A Jastrow factor for the transverse-field Ising model on an open chain of seven sites

Each site has a spin ½ with Pauli matrices X, Y, Z, and a string is a product of these. Enclose the lowest eigenvalue E₀ of
  (a) H = Z₁Z₂ + Z₂Z₃ + Z₃Z₄ + Z₄Z₅ + Z₅Z₆ + Z₆Z₇ − 4X₁ − 4X₂ − 4X₃ − 4X₄ − 4X₅ − 4X₆ − 4X₇
  (b) H = −3Z₁Z₂ − 2Z₂Z₃ − 3Z₃Z₄ − Z₄Z₅ − Z₅Z₆ − Z₆Z₇ − 4X₁ − 2X₂ − 2X₃ − 2X₄ − 2X₅ − 2X₆ − 2X₇

Bounds are rounded outwards (lower ones down, upper ones up). Percentages come from the rounded numbers as printed.

(a) Call a bond broken if its ZZ term is positive, and let ψ be the product of a factor x for each broken bond. No off-diagonal element of H is positive, so the least value of Hψ/ψ is a lower bound (Barta). Flipping a spin multiplies ψ by x for each of its bonds that breaks, and by 1/x for each that heals. Divide the size of each ZZ coupling into shares for its first and second site. Then Hψ/ψ is a sum over sites of a field term, the coefficient of X times those factors, and a bond term, the shares of the broken bonds minus those of the others. Each site can be minimized separately. Take
bond | x | shares of its two sites
1–2 | 7/8 | 1/2, 1/2
2–3 | 7/8 | 1/2, 1/2
3–4 | 7/8 | 1/2, 1/2
4–5 | 7/8 | 1/2, 1/2
5–6 | 7/8 | 1/2, 1/2
6–7 | 7/8 | 1/2, 1/2
Each line names a site's bonds, and gives its field term plus its bond term for every pattern, in binary order with 1 for broken (00, 01, 10, 11 for two bonds):
  sites 1 (1–2) and 7 (6–7), x = (7/8), shares (1/2): −7/2 − 1/2, −32/7 + 1/2; least −57/14
  sites 2 (1–2, 2–3), 3 (2–3, 3–4), 4 (3–4, 4–5), 5 (4–5, 5–6) and 6 (5–6, 6–7), x = (7/8, 7/8), shares (1/2, 1/2): −49/16 − 1, −4, −4, −256/49 + 1; least −207/49
So E₀ ≥ −57/14 − 207/49 − 207/49 − 207/49 − 207/49 − 207/49 − 57/14 = −1434/49 ≥ −29.2654.

For an upper bound, take these blocks side by side (unnormalized, with Z = 1 on ↑):
  5|↑↑↑⟩ + 6|↑↑↓⟩ + 7|↑↓↑⟩ + 6|↑↓↓⟩ + 6|↓↑↑⟩ + 7|↓↑↓⟩ + 6|↓↓↑⟩ + 5|↓↓↓⟩ on sites 1, 2 and 3, with ⟨X₁⟩ = ⟨X₃⟩ = 72/73, ⟨X₂⟩ = 71/73, ⟨Z₃⟩ = 0, ⟨Z₁Z₂⟩ = ⟨Z₂Z₃⟩ = −12/73
  |↑⟩ + |↓⟩ on site 4, with ⟨X₄⟩ = 1, ⟨Z₄⟩ = 0
  5|↑↑↑⟩ + 6|↑↑↓⟩ + 7|↑↓↑⟩ + 6|↑↓↓⟩ + 6|↓↑↑⟩ + 7|↓↑↓⟩ + 6|↓↓↑⟩ + 5|↓↓↓⟩ on sites 5, 6 and 7, with ⟨X₅⟩ = ⟨X₇⟩ = 72/73, ⟨Z₅⟩ = 0, ⟨X₆⟩ = 71/73, ⟨Z₅Z₆⟩ = ⟨Z₆Z₇⟩ = −12/73
A term's mean is the product of its parts' means in the blocks. This gives ⟨H⟩ = −12/73 − 12/73 − 12/73 − 12/73 − 4·(72/73) − 4·(71/73) − 4·(72/73) − 4 − 4·(72/73) − 4·(71/73) − 4·(72/73) = −2060/73 ≤ −28.2191.

Hence −29.2654 ≤ E₀ ≤ −28.2191, a gap of 3.7% of the trial energy's depth below the spectrum's mean (at 0). Numerically (uncertified) E₀ ≈ −28.3760, so the lower bound has 85% of the slack.

(b) Take
bond | x | shares of its two sites
1–2 | 3/5 | 9/4, 3/4
2–3 | 2/3 | 5/4, 3/4
3–4 | 3/5 | 3/2, 3/2
4–5 | 3/4 | 1/2, 1/2
5–6 | 4/5 | 1/2, 1/2
6–7 | 3/4 | 1/2, 1/2
The site terms are
  site 1 (1–2), x = (3/5), shares (9/4): −12/5 − 9/4, −20/3 + 9/4; least −93/20
  site 2 (1–2, 2–3), x = (3/5, 2/3), shares (3/4, 5/4): −4/5 − 2, −9/5 + 1/2, −20/9 − 1/2, −5 + 2; least −3
  site 3 (2–3, 3–4), x = (2/3, 3/5), shares (3/4, 3/2): −4/5 − 9/4, −20/9 + 3/4, −9/5 − 3/4, −5 + 9/4; least −61/20
  site 4 (3–4, 4–5), x = (3/5, 3/4), shares (3/2, 1/2): −9/10 − 2, −8/5 − 1, −5/2 + 1, −40/9 + 2; least −29/10
  site 5 (4–5, 5–6), x = (3/4, 4/5), shares (1/2, 1/2): −6/5 − 1, −15/8, −32/15, −10/3 + 1; least −7/3
  site 6 (5–6, 6–7), x = (4/5, 3/4), shares (1/2, 1/2): −6/5 − 1, −32/15, −15/8, −10/3 + 1; least −7/3
  site 7 (6–7), x = (3/4), shares (1/2): −3/2 − 1/2, −8/3 + 1/2; least −13/6
So E₀ ≥ −93/20 − 3 − 61/20 − 29/10 − 7/3 − 7/3 − 13/6 = −613/30 ≥ −20.4334.

For an upper bound, take these blocks side by side:
  7|↑↑⟩ + 2|↑↓⟩ + 4|↓↑⟩ + 3|↓↓⟩ on sites 1 and 2, with ⟨X₁⟩ = 34/39, ⟨X₂⟩ = ⟨Z₂⟩ = 2/3, ⟨Z₁Z₂⟩ = 19/39
  4|↑↑⟩ + |↑↓⟩ + |↓↑⟩ + |↓↓⟩ on sites 3 and 4, with ⟨X₃⟩ = ⟨X₄⟩ = 10/19, ⟨Z₃⟩ = ⟨Z₄⟩ = ⟨Z₃Z₄⟩ = 15/19
  7|↑↑↑⟩ + 5|↑↑↓⟩ + 4|↑↓↑⟩ + 5|↑↓↓⟩ + 4|↓↑↑⟩ + 3|↓↑↓⟩ + 3|↓↓↑⟩ + 4|↓↓↓⟩ on sites 5, 6 and 7, with ⟨X₅⟩ = 10/11, ⟨Z₅⟩ = 13/33, ⟨X₆⟩ = 14/15, ⟨X₇⟩ = 158/165, ⟨Z₅Z₆⟩ = 1/5, ⟨Z₆Z₇⟩ = 47/165
This gives ⟨H⟩ = −3·(19/39) − 2·(2/3)·(15/19) − 3·(15/19) − (15/19)·(13/33) − 1/5 − 47/165 − 4·(34/39) − 2·(2/3) − 2·(10/19) − 2·(10/19) − 2·(10/11) − 2·(14/15) − 2·(158/165) ≤ −18.2042.

Hence −20.4334 ≤ E₀ ≤ −18.2042, a gap of 12% of the trial energy's depth below the spectrum's mean (at 0). Numerically E₀ ≈ −18.7299, so the lower bound has 76% of the slack.